A Coulomb centre in an anisotropic trap

(a) A particle in three dimensions has H = p₁² + p₂² + (1/4)p₃² − 2/r + x²/4, with ħ = 1 and momenta p₁, p₂, p₃ along x, y, z. Enclose its lowest energy E₀.
(b) As in (a), with H = p₁² + p₂² + (4/9)p₃² − 2/r + x²/4.

Bounds are rounded outwards (lower ones down, upper ones up). Gaps and percentages come from the rounded numbers as printed.

(a) Split the coefficient of pᵢ² as sᵢ² + tᵢ². Expanding Σ‖(sᵢ∂ᵢ + κxᵢ/r)ψ‖² ≥ 0 gives Σsᵢ²pᵢ² ≥ (κ/r)Σsᵢ(1 − xᵢ²/r²) − κ², and the last sum is at least that of the two smallest sᵢ, so κ can be set to cancel the Coulomb term. The rest of each kinetic term goes to the trap, as t²p² + w²x² ≥ tw.

All of the kinetic energy: s = (1, 1, 1/2) needs κ = 2/(1/2 + 1) = 4/3, so E₀ ≥ −16/9 > −1.78.

A share for each axis: s = (24/25, 1, 1/2) leaves t = (7/25, 0, 0), and needs κ = 2/(1/2 + 24/25) = 100/73, so E₀ ≥ −10000/5329 + 7/50 > −1.74.

A radial state sees the averages over the axes, (3/4)(−∇² + V) with V = r²/9 − 8/(3r); call the bracket's lowest level ε. The state ψ = e^(−ar) has ⟨rⁿ⁺¹⟩/⟨rⁿ⟩ = (n + 3)/(2a), and kinetic energy a². So ⟨−∇² + V⟩ = a² + 1/(3a²) − 8a/3, which has a minimum near a = 1.44, and a = 3/2 gives ε ≤ 9/4 + 4/27 − 4 = −173/108 < −1.60. Hence, from the unrounded value, E₀ ≤ (3/4)ε ≤ −173/144 < −1.20.

So −1.74 ≤ E₀ ≤ −1.20, a gap of 32% of the kinetic energy (1.70). Numerically (uncertified) E₀ ≈ −1.373. On the same scale the lower bounds −1.78 and −1.74 miss it by 24% and 22%, and the upper by 10%.

(b) All of the kinetic energy: s = (1, 1, 2/3) needs κ = 2/(2/3 + 1) = 6/5, so E₀ ≥ −36/25 = −1.44.

One share for all axes: s = (24/25, 24/25, 16/25) leaves t = (7/25, 7/25, 14/75), and needs κ = 2/(16/25 + 24/25) = 5/4, so E₀ ≥ −25/16 + 7/50 = −569/400 > −1.423.

A share for each axis: s = (24/25, 1, 2/3) leaves t = (7/25, 0, 0), and needs κ = 2/(2/3 + 24/25) = 75/61, so E₀ ≥ −5625/3721 + 7/50 > −1.372.

A radial state sees the averages over the axes, (22/27)(−∇² + V) with V = 9r²/88 − 27/(11r); call the bracket's lowest level ε. The state ψ = e^(−ar) has ⟨rⁿ⁺¹⟩/⟨rⁿ⟩ = (n + 3)/(2a), and kinetic energy a². So ⟨−∇² + V⟩ = a² + 27/(88a²) − 27a/11, which has a minimum near a = 1.35, and a = 4/3 gives ε ≤ 16/9 + 243/1408 − 36/11 < −1.322. Hence, from the unrounded value, E₀ ≤ (22/27)ε ≤ −16757/15552 < −1.077.

So −1.372 ≤ E₀ ≤ −1.077, a gap of 20% of the kinetic energy (1.51). Numerically (uncertified) E₀ ≈ −1.1405. On the same scale the lower bounds −1.440, −1.423 and −1.372 miss it by 20%, 19% and 15%, and the upper by 4.2%.